Testing ten moments of five fermion modes

The c are fermion operators, and n = c†c. Does any state have these means?
  (a) ⟨n₂⟩ = 0.6, ⟨n₄⟩ = 0.6, ⟨n₅⟩ = 0.2, ⟨n₁n₅⟩ = 0, ⟨n₂n₃⟩ = 0.4, ⟨n₄n₅⟩ = 0, ⟨c†₄c₅⟩ = −0.1, ⟨n₅c†₂c₃⟩ = 0.15, ⟨c†₁c†₂c₅c₃⟩ = 0.2, ⟨c†₂c†₅c₄c₃⟩ = 0.05
  (b) ⟨n₂⟩ = 0.6, ⟨n₄⟩ = 0.6, ⟨n₅⟩ = 0.72, ⟨n₁n₅⟩ = 0.24, ⟨n₂n₃⟩ = 0.36, ⟨n₄n₅⟩ = 0.48, ⟨c†₄c₅⟩ = 0.16, ⟨n₅c†₂c₃⟩ = 0.12, ⟨c†₁c†₂c₅c₃⟩ = 0.28, ⟨c†₂c†₅c₄c₃⟩ = 0.16
  (c) ⟨n₂⟩ = 0.56, ⟨n₄⟩ = 0.64, ⟨n₅⟩ = 0.38, ⟨n₁n₅⟩ = 0.08, ⟨n₂n₃⟩ = 0.28, ⟨n₄n₅⟩ = 0.18, ⟨c†₄c₅⟩ = 0.34, ⟨n₅c†₂c₃⟩ = 0, ⟨c†₁c†₂c₅c₃⟩ = −0.2, ⟨c†₂c†₅c₄c₃⟩ = −0.2
  (d) ⟨n₂⟩ = 0.28, ⟨n₄⟩ = 0.74, ⟨n₅⟩ = 0.26, ⟨n₁n₅⟩ = 0.04, ⟨n₂n₃⟩ = 0.14, ⟨n₄n₅⟩ = 0.04, ⟨c†₄c₅⟩ = 0.06, ⟨n₅c†₂c₃⟩ = 0.04, ⟨c†₁c†₂c₅c₃⟩ = 0.1, ⟨c†₂c†₅c₄c₃⟩ = −0.28

(a) For A = x₁·c†₁c₅ + x₂·c†₃c₂ + x₃·c†₅c₄ + x₄·n₅ with real x, every state has ⟨A†A⟩ = xᵀMx ≥ 0 (the G condition). Here Mᵢⱼ is the real part of ⟨Oᵢ†Oⱼ⟩, for the operators O in A. The given means are real, so the adjoint of each operator has the same mean:
  M₁₁ = ⟨n₅⟩ − ⟨n₁n₅⟩; M₁₂ = −⟨c†₁c†₂c₅c₃⟩; M₁₃ = 0; M₁₄ = 0
  M₂₂ = ⟨n₂⟩ − ⟨n₂n₃⟩; M₂₃ = ⟨c†₂c†₅c₄c₃⟩; M₂₄ = ⟨n₅c†₂c₃⟩
  M₃₃ = ⟨n₄⟩ − ⟨n₄n₅⟩; M₃₄ = ⟨c†₄c₅⟩
  M₄₄ = ⟨n₅⟩
With the given numbers, M = [[0.2, −0.2, 0, 0], [−0.2, 0.2, 0.05, 0.15], [0, 0.05, 0.6, −0.1], [0, 0.15, −0.1, 0.2]]. No principal 2 × 2 minor is negative. Completing squares,
  20xᵀMx = 4(x₁ − x₂)² + (1/4)(3x₂ − 2x₃ + 4x₄)² + (1/44)(5x₂ + 22x₃)² − (31/11)x₂².

The squared forms are independent, so a negative coefficient makes xᵀMx negative for some x, and no state has these means. For example, A = −n₅ + c†₁c₅ + c†₃c₂ demands ⟨n₂⟩ + 2⟨n₅⟩ − ⟨n₁n₅⟩ − ⟨n₂n₃⟩ − 2⟨n₅c†₂c₃⟩ − 2⟨c†₁c†₂c₅c₃⟩ ≥ 0, but 0.6 + 2·0.2 − 0.4 − 2·0.15 − 2·0.2 = −0.1.

(b) With the given numbers, M = [[0.48, −0.28, 0, 0], [−0.28, 0.24, 0.16, 0.12], [0, 0.16, 0.12, 0.16], [0, 0.12, 0.16, 0.72]]. Completing squares,
  25xᵀMx = (1/12)(12x₁ − 7x₂)² + (1/3)(4x₂ + 3x₃ + 4x₄)² + (1/114)(−7x₂ + 38x₄)² − (877/228)x₂².

No state has these means: A = c†₁c₅ + c†₃c₂ − c†₅c₄ demands ⟨n₂⟩ + ⟨n₄⟩ + ⟨n₅⟩ − ⟨n₁n₅⟩ − ⟨n₂n₃⟩ − ⟨n₄n₅⟩ − 2⟨c†₁c†₂c₅c₃⟩ − 2⟨c†₂c†₅c₄c₃⟩ ≥ 0, but 0.6 + 0.6 + 0.72 − 0.24 − 0.36 − 0.48 − 2·0.28 − 2·0.16 = −0.04.

(c) With the given numbers, M = [[0.3, 0.2, 0, 0], [0.2, 0.28, −0.2, 0], [0, −0.2, 0.46, 0.34], [0, 0, 0.34, 0.38]]. Completing squares,
  50xᵀMx = (5/3)(3x₁ + 2x₂)² + (2/33)(11x₂ − 15x₃)² + (1/19)(17x₃ + 19x₄)² − (1222/209)x₃².

No state has these means: A = n₅ + c†₁c₅ − c†₃c₂ − c†₅c₄ demands ⟨n₂⟩ + ⟨n₄⟩ + 2⟨n₅⟩ − 2⟨c†₄c₅⟩ − ⟨n₁n₅⟩ − ⟨n₂n₃⟩ − ⟨n₄n₅⟩ − 2⟨n₅c†₂c₃⟩ + 2⟨c†₁c†₂c₅c₃⟩ + 2⟨c†₂c†₅c₄c₃⟩ ≥ 0, but 0.56 + 0.64 + 2·0.38 − 2·0.34 − 0.08 − 0.28 − 0.18 + 2·(−0.2) + 2·(−0.2) = −0.06.

(d) With the given numbers, M = [[0.22, −0.1, 0, 0], [−0.1, 0.14, −0.28, 0.04], [0, −0.28, 0.7, 0.06], [0, 0.04, 0.06, 0.26]]. Completing squares,
  50xᵀMx = (1/11)(11x₁ − 5x₂)² + (1/13)(2x₂ + 3x₃ + 13x₄)² + (2/11297)(158x₂ − 517x₃)² − (1028/79)x₃².

No state has these means: A = c†₁c₅ + 2c†₃c₂ + c†₅c₄ demands 4⟨n₂⟩ + ⟨n₄⟩ + ⟨n₅⟩ − ⟨n₁n₅⟩ − 4⟨n₂n₃⟩ − ⟨n₄n₅⟩ − 4⟨c†₁c†₂c₅c₃⟩ + 4⟨c†₂c†₅c₄c₃⟩ ≥ 0, but 4·0.28 + 0.74 + 0.26 − 0.04 − 4·0.14 − 0.04 − 4·0.1 + 4·(−0.28) = −0.04.